Euler–Rayleigh sums for a confined well in three dimensions

A particle in three dimensions is kept in r < 1, with ψ = 0 at r = 1. It has H = p² − λv, with ħ = 1 and v = r²(1 − r). Enclose the coupling λ₁ above which it has a negative level. Also bound the next such coupling λ₂ with the same symmetry.

Bounds are rounded outwards (lower ones down, upper ones up). Gaps and percentages come from the rounded numbers as printed.

The lowest state f is radial. Here ∇²f = f″ + 2f′/r, with weight r². The wall sets f(1) = 0. The regular solution of −∇²f = λvf is Σ(−λ)ᵏfₖ, with f₀ = 1, and each rⁿ in vfₖ puts rⁿ⁺²/((n + 2)(n + 3)) into fₖ₊₁. With cₖ = fₖ(1), Σ(−λ)ᵏcₖ is entire of order ½ and equals Π(1 − λ/λⱼ). Newton's identities give sₖ = Σλⱼ⁻ᵏ, and sₖ^(−1/k) < λ₁ < sₖ₋₁/sₖ.

Order 1:
  f₁ = r⁴/20 − r⁵/30
  c₁ = 1/20 − 1/30 = 1/60
  s₁ = c₁ = 1/60
so λ₁ ≥ 60.

Order 2:
  f₂ = r⁸/1440 − r⁹/1080 + r¹⁰/3300
  c₂ = 1/1440 − 1/1080 + 1/3300 = 17/237600
  s₂ = c₁s₁ − 2c₂ = 1/3600 − 17/118800 = 1/7425
so λ₁ ≥ 86.1 and λ₁ ≤ 123.8.

Order 3:
  f₃ = r¹²/224640 − r¹³/112320 + 73r¹⁴/12474000 − r¹⁵/792000
  c₃ = 1/224640 − 1/112320 + 73/12474000 − 1/792000 = 179/1297296000
  s₃ = c₁s₂ − c₂s₁ + 3c₃ = 1/445500 − 17/14256000 + 179/432432000 = 317/216216000
so λ₁ ≥ 88.02 and λ₁ ≤ 91.87.

So 88.02 ≤ λ₁ ≤ 91.87, a gap of 4.4% of λ₁ itself. Numerically (uncertified) λ₁ ≈ 88.272. On the same scale the lower bounds 60.00, 86.10 and 88.02 miss it by 32%, 2.5% and 0.29%, and the upper bounds 123.80 and 91.87 by 40% and 4.1%.

Removing the first term from s₂, which works best, gives λ₂ ≥ (1/7425 − 1/91.87²)^(−1/2) ≥ 248.4, against about 446.2 (uncertified).